A two-dimensional donor in a three-quarter disc with a Neumann wall: local-energy bounds

In effective atomic units, H = −½∇² − 1/r acts in the 2D continuum region r < 2, 0 < φ < 3π/2, with ∂ψ/∂r = 0 at r = 2 and ψ = 0 on the flat part of the boundary. The wave function is regular at r = 0. Bound E, the lowest level with the angular factor sin(2φ/3), from both sides. Levels are counted within that sector.

Bounds are rounded outwards (lower ones down, upper ones up). Gaps come from the printed numbers.

The angular factor is an eigenfunction of the angular Laplacian with eigenvalue −4/9. Put r = 2x and write the radial function as r^(2/3) f(x). On 0 < x < 1,
  Hf = [−3x f″ − 7f′ − 12f]/(24x).
The boundary condition is f′(1) = −(2/3)f(1). If f > 0 inside, E lies between the extremes of the local energy e = Hf/f (Barta). For e to stay finite, f needs f′(0) = −(12/7)f(0) (the cusp).

For f = a₀ + a₁x + a₂x² that means 12a₀ + 7a₁ = 0 and 2a₀ + 5a₁ + 8a₂ = 0, so f = 28 − 48x + 23x². Then e = (29 − 69x)/(168 − 288x + 138x²), which is least at x = 1 and greatest at x = 0, so −20/9 ≤ E ≤ 29/168.

Degree 3 allows:
  f = 14 − 24x + 17x² − 4x³,
  f′ = −24 + 34x − 12x²,
  f″ = 34 − 24x,
  24x·Hf = −52x − 48x² + 48x³,
  e = (−13 − 12x + 12x²)/(84 − 144x + 102x² − 24x³).
Expand both polynomials in x^j(1 − x)^(3 − j):
j | numerator | denominator | ratio
0 | −13 | 84 | −0.155
1 | −51 | 108 | −0.472
2 | −51 | 66 | −0.773
3 | −13 | 18 | −0.722
The denominators are positive, so f has no other zero and e is a weighted mean of the ratios. Rows 2 and 0, rounded outwards, prove −0.773 ≤ E ≤ −0.154.

Degree 7 does better:
  f = 504 − 864x + 862x² − 566x³ + 285x⁴ − 108x⁵ + 29x⁶ − 4x⁷,
  f′ = −864 + 1724x − 1698x² + 1140x³ − 540x⁴ + 174x⁵ − 28x⁶,
  f″ = 1724 − 3396x + 3420x² − 2160x³ + 870x⁴ − 168x⁵,
  24x·Hf = −6872x + 11730x² − 11448x³ + 6840x⁴ − 2532x⁵ + 352x⁶ + 48x⁷,
  e = (−3436 + 5865x − 5724x² + 3420x³ − 1266x⁴ + 176x⁵ + 24x⁶)/(6048 − 10368x + 10344x² − 6792x³ + 3420x⁴ − 1296x⁵ + 348x⁶ − 48x⁷).
Expand both polynomials in x^j(1 − x)^(7 − j):
j | numerator | denominator | ratio
0 | −3436 | 6048 | −0.568122
1 | −18187 | 31968 | −0.568913
2 | −42690 | 75144 | −0.568109
3 | −57485 | 101088 | −0.568663
4 | −47786 | 84012 | −0.568800
5 | −24523 | 43140 | −0.568452
6 | −7224 | 12696 | −0.568998
7 | −941 | 1656 | −0.568237
Rows 6 and 2, rounded outwards, prove −0.568999 ≤ E ≤ −0.568109. Subdivision sharpens that to −0.568661 ≤ E ≤ −0.568121, with e least near x = 0.76.

The next level in the sector is Δ ≈ 2.13 higher. Polynomials fitted to flatten e about a numerical solution's energy, checked exactly, give:
degree | lower | upper | gap/Δ | seconds
4 | −0.593 | −0.542 | 0.024 | 0.007
6 | −0.56884 | −0.56829 | 2.6e-4 | 0.01
8 | −0.5685715 | −0.5685683 | 1.5e-6 | 0.01
10 | −0.568569905 | −0.568569893 | 5.6e-9 | 0.02

At E ≈ −0.5686 the eigenfunction's series begins 1 − 1.71x + 1.71x² − 1.13x³ + 0.576x⁴ − 0.235x⁵, and f/504 begins 1 − 1.71x + 1.71x² − 1.12x³ + 0.565x⁴ − 0.214x⁵. The printed f of degree 7 has ⟨r⟩ ≈ 1.348, against 1.348 for the eigenfunction (both uncertified). Its bounds are 2.5e-4 Δ apart, while its mean energy agrees with E to 1e-8 Δ.

Local-energy bounds on the same level with ∂ψ/∂r = −σψ at r = 2:
σ | lower | upper
0 | −0.5686 | −0.5685
0.5 | −0.3746 | −0.3745
5 | 0.0437 | 0.0438
∞ (ψ = 0) | 0.1939 | 0.1940
The level crosses zero between σ = 0.5 and 5.